Ground state of 22 particles with the Coulomb repulsion 1/r on a ring torus

22 identical classical particles lie on the torus (ρ − 2)² + z² = 1 (ρ is the distance from the z axis). Each of the 231 pairs adds v = 1/r, with r the straight-line distance. Enclose the lowest energy E₀ over all configurations.

Bounds are rounded outwards (lower ones down, upper ones up). Gaps come from the printed bounds, and shares of the gap are rounded so that they add up.

The tangent in r² at r = 4.34 gives v ≥ 0.34562 − 0.0061165r² (rounded outwards). All points lie in a ball of squared radius 9, so Σ_pairs r² ≤ 4356, and E₀ ≥ 53.1. A regular 22-gon at ρ = 3 has the distances 0.854, 1.69, 2.492, 3.244, 3.929, 4.534, 5.048, 5.458, 5.757, 5.939, 6. Unrounded, they give v = 1.171, 0.5916, 0.4012, 0.3083, 0.2545, 0.2205, 0.1981, 0.1832, 0.1737, 0.1684, 0.1667, so E₀ ≤ 82.59.

The best of 600 numerical descents (point group C2), with its particles grouped by place on the meridian, and with distances and energies from the unrounded positions:
particles | ρ | z | azimuths φ (°) | nearest r | Σv within
22 | 2.47 to 3 | −0.88 to 0.88 | 0 24 47 49 72 96 97 121 142 149 171 188 202 220 236 254 268 285 307 314 335 359 | 1.46 to 1.56 | 74.222
The total, verified and rounded up, gives E₀ ≤ 74.222.

Let K(x, x′) = Σ_m K_m(s, s′) cos m(φ − φ′), s being the place on the meridian. If each K_m is a positive semidefinite form in a few functions of s, then Σ_ij K, with i = j included, is a sum of squares. Subtracting it and sharing the one-body terms among the pairs gives E₀ ≥ 231 min [v − 2K(x, x′) + W(x) + W(x′)] with W = −K(x, x)/21. With functions adapted to the trial configuration above, a semidefinite program picks K at sampled positions, and the minimum is then bounded rigorously on small cells that cover all positions. Its dual, the relaxed optimum, is a pair distribution that no configuration need have. The table gives its (uncertified) particle count and mean z. Gaps are relative to 22a|v′(a)| = 14.8, with a = 1.49 the median nearest distance.
functions for m = 0, 1, … | relaxed optimum | lower bound | gap | seconds
4 2 2 1 | 22 at 0.02 | 66.75 | 50% | 6.5
5 3 3 2 1 1 | 22 at ≈0 | 72.14 | 14% | 6.3
6 5 5 4 3 2 2 1 1 | 22 at ≈0 | 73.919 | 2.0% | 8.2
10 8 7 7 5 5 4 3 3 2 1 1 | 22 at ≈0 | 74.175 | 0.32% | 13
12 11 11 10 9 8 7 6 5 5 4 3 3 2 1 1 | 22 at ≈0 | 74.184 | 0.26% | 25

Of the best kernel's gap of 0.038 (with shares from unrounded values), 21% is the trial's Σ_ij K, led by m = 3 (7%) and m = 7 (4%). Passing from sampled positions to whole cells loses 40%, and the rest is pairs above the minimum.

In all, 74.184 ≤ E₀ ≤ 74.222, a gap of 0.26% against the tangent's 143%.